Random pinning in a harmonic simple orthorhombic lattice: the zero-point energy

Atoms of mass 1 on the infinite simple orthorhombic lattice have one displacement x each. A site has 2 a-axis bonds, 2 b-axis bonds and 2 c-axis bonds. A bond costs ½K(x_i − x_j)², with K = 4 (a-axis), 1 (b-axis) and 8 (c-axis), and each site has a tether 8x². Independently, with probability 1/4, each tether is removed.
Bound the quantum ground-state energy per atom, e, with ħ = 1.

Bounds and ranges, including those in percent, are rounded outwards (lower ends down, upper ends up). Gaps and other percentages come from the printed bounds.

Let ξ = 1 or 0 be the factor on a tether's stiffness, so that ξ_k = ⟨ξᵏ⟩ = 3/4 for every k ≥ 1. With D the force-constant matrix in mass-weighted coordinates, e = ½ tr √D per atom. This is 3.200715 to 3.200716 if every ξ = 1, and 2.453821 to 2.453962 if every ξ = 0. It is jointly concave in the ξ's and, as a trace norm, jointly convex in their square roots. By Jensen's inequality, the uniform crystal with ξ = 3/4 gives e ≤ 3.036, and that with ξ = 9/16 = ⟨√ξ⟩² gives e ≥ 2.904. Raising one ξ lowers D^(−1/2), and with it the slope of e in any other, so e is also concave in the probability. Two pure domains thus give e ≥ 3/4 × 3.200715 + 1/4 × 2.453821 ≥ 3.013.

At most μ₀ = 1 mode per atom can have ω > 0. The moments μ_k = tr Dᵏ per atom are sums over closed walks on the atoms. Staying has the weight (26 + 16ξ)/m, and stepping along a bond −K/m. Using one tether j times brings a factor ξ_j:
μ₁ = 26 + 16ξ₁ = 38
μ₂ = 838 + 832ξ₁ + 256ξ₂ = 1654
μ₃ = 30212 + 40224ξ₁ + 19968ξ₂ + 4096ξ₃ = 78428
μ₄ = 1166662 + 1933568ξ₁ + 1204224ξ₂ + 82944ξ₁² + 425984ξ₃ + 65536ξ₄ = 3935302

Now 2e sums ω over the modes, and μ_k sums ω²ᵏ. By Hölder's inequality, e ≤ ½√(μ₀μ₁) ≤ 3.0823 and e ≥ ½√(μ₁³/μ₂) ≥ 2.8799. Polynomials that are nonnegative for ω ≥ 0 and have no odd power beyond ω, summed over the modes, do better:
(ω − 5)²(ω − 7)²(ω² + 24ω + 179) = ω⁶ − 183ω⁴ + 19371ω² − 120960ω + 219275 ≥ 0, so 241920e ≤ 219275μ₀ + 19371μ₁ − 183μ₂ + μ₃, or e ≤ 3.0222.
ω(ω − 5)²(ω − 7)²(179ω³ + 4296ω² + 37081ω + 120960) = 179ω⁸ − 27717ω⁶ + 1642929ω⁴ − 56182175ω² + 148176000ω ≥ 0, so 296352000e ≥ 56182175μ₁ − 1642929μ₂ + 27717μ₃ − 179μ₄, or e ≥ 2.9926.

Such polynomials with n double roots need the moments up to μ_2n, and the best roots are Gauss nodes. The moments are exact, from an expansion in the fluctuations of ξ with the listed number of terms.
n | μ_2n/μ_(2n−1) | terms | e ≥ | e ≤ | gap/upper bound | seconds from n − 1 to n
2 | 50.2 | 38 | 2.9980 | 3.0219 | 0.79% | 0.002
3 | 53.8 | 154 | 3.0141 | 3.0182 | 0.14% | 0.003
4 | 56.0 | 596 | 3.01695 | 3.01773 | 0.026% | 0.006
5 | 57.6 | 2260 | 3.017497 | 3.017670 | 0.0057% | 0.02
6 | 58.7 | 8445 | 3.017621 | 3.017660 | 0.0013% | 0.06
7 | 59.6 | 31226 | 3.017648 | 3.017658 | 0.00033% | 0.3
In all, 3.017648 ≤ e ≤ 3.017658.

The random mixture lies 0.120% to 0.122% above two pure domains. At other probabilities, with n = 9:
probability | μ₁ | μ₂ | e ≥ | e ≤ | excess over domains
0.1 | 40.4 | 1817.2 | 3.127711 | 3.127712 | 0.053% to 0.054%
0.5 | 34 | 1382 | 2.832589 | 2.832596 | 0.185% to 0.189%
0.75 | 30 | 1110 | 2.645001 | 2.645051 | 0.164% to 0.171%
0.9 | 27.6 | 946.8 | 2.530784 | 2.530969 | 0.08% to 0.10%